Free energy of the two-species Widom–Rowlinson gas on the square lattice

The infinite square lattice has a site at each integer (x,y). Bonds join sites that differ by (1,0) or (0,1). Each site is empty (0, with n = 0) or holds a particle a or b (n = 1). cᵢⱼ is 1 for two particles of different species and otherwise 0. The Boltzmann weight has a factor (1 − cᵢⱼ) for each bond and (1/3)^nᵢ for each site. Bound κ = lim Z^(1/N), where Z sums these weights on a rectangle of N sites with free boundaries. The free energy per site is −kT ln κ.

Bounds are rounded outwards (lower ones down, upper ones up). Gaps and percentages come from the printed numbers.

Let λₙ and μₙ be the growth factors of Z per row on an open strip and on a cylinder, with rows of n sites. Building Z column by column instead uses a matrix S that is symmetric, because the weights are mirror symmetric. Rayleigh's principle for S, with half of a strip as trial vector, gives κ^(n−m) ≥ λₙ/λₘ for odd m < n, and tr Sⁿ gives κⁿ ≤ μₙ for even n (Calkin–Wilf).

Each growth factor is the top eigenvalue of a transfer matrix T. Rows equivalent under spatial symmetry or exchanging a with b form one class. Entry (i, j) sums the weights of all rows of class j that can follow one of class i. Rows that are forbidden, or that nothing can follow, are left out.

Strip of 1, on 0, a: 3T = [3 2; 3 1], so λ₁ = (2 + √7)/3 ≈ 1.5486.
Strip of 2, on 00, 0a, aa: 9T = [9 12 2; 9 9 1; 9 6 1] has the characteristic factor x³ − 19x² − 33x + 27, so λ₂ ≈ 2.2825. Closing it changes nothing, so μ₂ = λ₂.
Strip of 3, on 000, 00a, 0a0, 0aa, a0a, a0b, aaa: 27T = [27 36 18 12 6 6 2; 27 27 18 9 3 3 1; 27 36 9 6 6 6 1; 27 27 9 6 3 3 1; 27 18 18 6 3 0 1; 27 18 18 6 0 3 0; 27 18 9 6 3 0 1] maps (38, 32, 33, 28, 27, 27, 24) to (3480, 2922, 2991, 2541, 2469, 2445, 2172), so 2172/24 ≤ 27λ₃ ≤ 3480/38. Numerically, λ₃ ≈ 3.3782.
Cylinder of 3, on 000, 00a, 0aa, aaa: 27T = [27 54 18 2; 27 45 12 1; 27 36 9 1; 27 27 9 1] maps (35, 30, 26, 23) to (3079, 2630, 2282, 2012), so 2012/23 ≤ 27μ₃ ≤ 3079/35. Numerically, μ₃ ≈ 3.2513.
Strip of 4, on 0000, 000a, 00a0, 00aa, 0a0a, 0a0b, 0aa0, 0aaa, a00a, a00b, a0aa, a0bb, aaaa: 81T = [81 108 108 36 36 36 18 12 18 18 12 12 2; 81 81 108 27 27 27 18 9 9 9 6 6 1; 81 108 81 27 27 27 9 6 18 18 9 9 1; 81 81 81 27 18 18 9 6 9 9 6 6 1; 81 81 81 18 27 18 9 6 9 9 6 3 1; 81 81 81 18 18 27 9 3 9 9 3 6 0; 81 108 54 18 18 18 9 6 18 18 6 6 1; 81 81 54 18 18 9 9 6 9 9 6 3 1; 81 54 108 18 18 18 18 6 9 0 6 0 1; 81 54 108 18 18 18 18 6 0 9 0 6 0; 81 54 81 18 18 9 9 6 9 0 6 0 1; 81 54 81 18 9 18 9 3 0 9 0 6 0; 81 54 54 18 18 0 9 6 9 0 6 0 1] maps (44, 37, 38, 32, 32, 32, 33, 28, 31, 31, 27, 27, 24) to (17862, 15009, 15321, 13026, 12945, 12837, 13269, 11343, 12621, 12597, 11010, 10902, 9696), so 12837/32 ≤ 81λ₄ ≤ 11010/27. Numerically, λ₄ ≈ 4.9981.
Cylinder of 4, on 0000, 000a, 00aa, 0a0a, 0a0b, 0aaa, aaaa: 81T = [81 216 72 36 36 24 2; 81 189 54 27 27 15 1; 81 162 45 18 18 12 1; 81 162 36 27 18 12 1; 81 162 36 18 27 6 0; 81 135 36 18 9 12 1; 81 108 36 18 0 12 1] maps (51, 44, 38, 38, 37, 33, 29) to (19921, 17048, 14744, 14744, 14508, 12881, 11360), so 17048/44 ≤ 81μ₄ ≤ 14508/37. Numerically, μ₄ ≈ 4.7987.

Each eigenvalue lies between a Rayleigh quotient and the largest ratio (Tv)ᵢ/vᵢ of a positive vector (Collatz–Wielandt), and what follows uses those enclosures unrounded, or the exact values. The table takes the best m, and gives the least gap so far in ln κ over the estimated entropy, Δ ≈ 0.682 per site.
n | m | κ ≥ | κ ≤ | gap/Δ | time
2 | 1 | 1.4739 | 1.5108 | 3.6% | <0.01 s
3 | 1 | 1.4769 | – | 3.3% | <0.01 s
4 | 3 | 1.47952 | 1.48007 | 0.054% | <0.01 s
5 | 3 | 1.47955 | – | 0.052% | <0.01 s
6 | 5 | 1.479568 | 1.479582 | 0.0014% | 0.01 s
7 | 5 | 1.479568 | – | 0.0014% | <0.01 s
8 | 7 | 1.47956851 | 1.47956899 | 4.8×10⁻⁵% | 0.05 s
9 | 7 | 1.47956851 | – | 4.8×10⁻⁵% | 0.04 s
10 | 9 | 1.479568517 | 1.479568537 | 2.0×10⁻⁶% | 0.7 s
11 | 9 | 1.479568517 | – | 2.0×10⁻⁶% | 0.7 s
12 | 11 | 1.47956851796 | 1.47956851880 | 8.3×10⁻⁸% | 9 s

Parity matters here: λ₃/λ₂ = 1.48004 exceeds κ. In ln κ, the row n = 4 lies 0.0048% of Δ below the best lower bound and 0.050% above the best upper one, whereas the naive λ₄^(1/4) = 1.495 lies 1.5% above the upper.

Altogether 0.39175050335 ≤ ln κ ≤ 0.39175050392. Averaging each interaction independently, like Pauling, gives κ ≈ 5/3 × (23/25)² = 1.4107, whose logarithm lies 7.0% of Δ below the lower bound.